Heat-bath dynamics of a lattice gas with excluded distances

Each site of an infinite chain is empty (0) or holds a particle (1). There may be no pair of particles at distance 3. A configuration's weight has a factor 1/3 for each particle, 3 for each pair of particles at distance 1 and 3 for each pair of particles at distance 2. At rate 1 each site is redrawn given all the others. Bound the generator's gap Δ in equilibrium.

All bounds are rounded outwards (lower ones down, upper ones up). The percentage width comes from the printed bounds, as does the percentage after “at least”, which is rounded down.

Minus the generator is H = Σhᵢ, with projectors hᵢ = 1 − (conditional average over site i). In each context, with a dot for that site, the odds of 0:1 are
3:1 in 000·000
1:1 in 000·010 000·100 001·000 010·000
1:3 in 000·110 001·100 010·010 011·000
Elsewhere its value is forced.
The moves connect all fillings of 4 or more sites, so only constants are invariant.

Path coupling gives Δ ≥ κ if a one-site difference between two copies always heals faster, by κ, than it spreads. It spreads to a neighbour at the difference of that neighbour's two flip rates. The worst contexts, one for each net rate:
context | healing rate | spreading rates at offsets −3,−2,−1,1,2,3 | net
000000·000011 | 1 | 1/4, 1/4, 1/4, 1/4, 0, 0 | 0
000000·000001 | 1 | 1/4, 1/4, 1/4, 1/4, 1/4, 0 | −1/4
000000·000000 | 1 | 1/4, 1/4, 1/4, 1/4, 1/4, 1/4 | −1/2
000001·000010 | 1 | 1/2, 1/4, 1/4, 1/4, 0, 1/2 | −3/4
000011·000110 | 1 | 3/4, 1/4, 1/4, 0, 0, 3/4 | −1
So it fails.

H² is H plus anticommutators, and only nearby ones can be negative. They obey {hᵢ,hⱼ} ≥ −c(hᵢ + hⱼ), with c the largest canonical correlation below 1 between the two sites, given the rest. The leading cases at each distance, one for each nonzero value:
context | joint weights | c²
000··000 | [[3,1], [1,1]] | 2²/(4·2·4·2) = 1/16
000·0·000 | [[3,1], [1,1]] | 2²/(4·2·4·2) = 1/16
000·00·010 | [[3,3], [1,0]] | 3²/(6·1·4·3) = 1/8
000·00·110 | [[3,9], [1,0]] | 9²/(12·1·4·9) = 3/16
000·01·000 | [[1,1], [1,0]] | 1²/(2·1·2·1) = 1/4
000·01·100 | [[1,3], [1,0]] | 3²/(4·1·2·3) = 3/8
000·11·000 | [[1,3], [3,0]] | 9²/(4·3·4·3) = 9/16
So c ≤ 1/4, 1/4 and 3/4 at distances 1, 2 and 3: H² ≥ (1 − 2Σc)H has coefficient −3/2 and fails.

The transfer matrix on 000, 001, 010, 011, 100, 101, 110, 111 is [[3,1,0,0,0,0,0,0], [0,0,3,3,0,0,0,0], [0,0,0,0,3,3,0,0], [0,0,0,0,0,0,3,9], [3,0,0,0,0,0,0,0], [0,0,3,0,0,0,0,0], [0,0,0,0,3,0,0,0], [0,0,0,0,0,0,3,0]]/3. From 3x⁸ − 3x⁷ − 3x⁶ + 3x⁵ − x⁴ − x³ − 3x² + x + 3 = 0 its top eigenvalue is 1.446, with left vector (1, 0.2305, 0.3056, 0.1594, 0.4459, 0.2114, 0.3391, 0.3308) and right (1, 1.338, 0.9169, 1.017, 0.6916, 0.6342, 0.4783, 0.3308). Unrounded, these give P(0000) = 0.2806, P(0001) = 0.1251, P(0010) = 0.0593, P(0011) = 0.0658, P(0100) = 0.0593, P(0101) = 0.0544, P(0110) = 0.0214, P(0111) = 0.0444, P(1000) = 0.1251, P(1010) = 0.0544, P(1100) = 0.0658, P(1110) = 0.0444.

Upper bounds. A test function Σₓe^(ikx)uₓ gives Δ ≤ f/S, its Dirichlet form over its variance, per site. Below, [w] is 1 where the string w occurs and 0 elsewhere. For u = [0] at k = π/3, f sums probability × rate × |change|² over one direction of each move that contributes: (1→0)11 0.0444 × 1/4 × 1; 0(1→0)10 0.0214 × 1/2 × 1; 00(1→0)00 0.0309 × 3/4 × 1; 00(1→0)01 0.0284 × 1/2 × 1; 10(1→0)00 0.0284 × 1/2 × 1; 10(1→0)01 0.0260 × 1/4 × 1; 1(1→0)1 0.0444 × 1/4 × 1; 01(1→0)0 0.0214 × 1/2 × 1; 11(1→0) 0.0444 × 1/4 × 1. S is the Fourier sum of the covariances at all distances, and both come from unrounded values. The best few distinct bounds from each length of string, with k the best multiple of π/2 or π/3 for each u:
u | mean | covariance at distance 0, 1, … | k | S | f | Δ ≤
[0] | 0.710 | 0.206, 0.0263, 0.0149 | π/3 | 0.4703 | 0.1128 | 0.240
[00] | 0.531 | 0.249, 0.124, −0.00117 | π/3 | 0.6121 | 0.2178 | 0.356
[01] | 0.179 | 0.147, −0.0322, 0.0222 | π | 0.4692 | 0.1564 | 0.334
[010] | 0.114 | 0.101, −0.0129, 0.0415 | π | 0.365 | 0.124 | 0.340
[101] | 0.0544 | 0.0514, −0.00296, 0.0231 | π | 0.164 | 0.0655 | 0.400
[0101] | 0.0544 | 0.0514, −0.00296, 0.0231, −0.00296 | π | 0.164 | 0.0655 | 0.400
Optimizing u on 4, 5, 6, 7, 9 sites (4, 6, 9, 18, 50 parameters, 0.1 s) gives Δ ≤ 0.204, 0.204, 0.204, 0.189, 0.189 at k = 7π/24.

Lower bounds. Let εₘ be the least nonzero level of m consecutive terms with the worst fixed boundary. Terms more than 3 apart commute, so their products are ≥ 0, and ‖h‖ ≤ 1. Squaring the block and adding its translates, as Knabe did, then gives Δ ≥ (mεₘ − 3²)/(m − 3), which no length below makes positive. A semidefinite program also finds a γ for which H² − γH splits into positive m-term pieces and positive distant products, so Δ ≥ γ.
m | largest matrix | εₘ ≥ | that boundary | unknowns in the program | γ | seconds
4 | 12 | 1/4 | 011…110 | 109 | fails (≈ −0.24) | 0.08
5 | 18 | 0.2655 | 001…100 | 341 | fails (≈ −0.17) | 0.2
6 | 27 | 0.2887 | 000…100 | 974 | fails (≈ −0.12) | 0.6
7 | 45 | 0.2751 | 001…100 | 2660 | 0.128 | 5
8 | 75 | 0.2657 | 000…100 | 7198 | 0.140 | 53
9 | 125 | 0.2432 | 000…000 | – | not run | 0.1

So 0.140 ≤ Δ ≤ 0.189, a width of 26% of the upper bound. The level ε₉ exceeds Δ by at least 28%.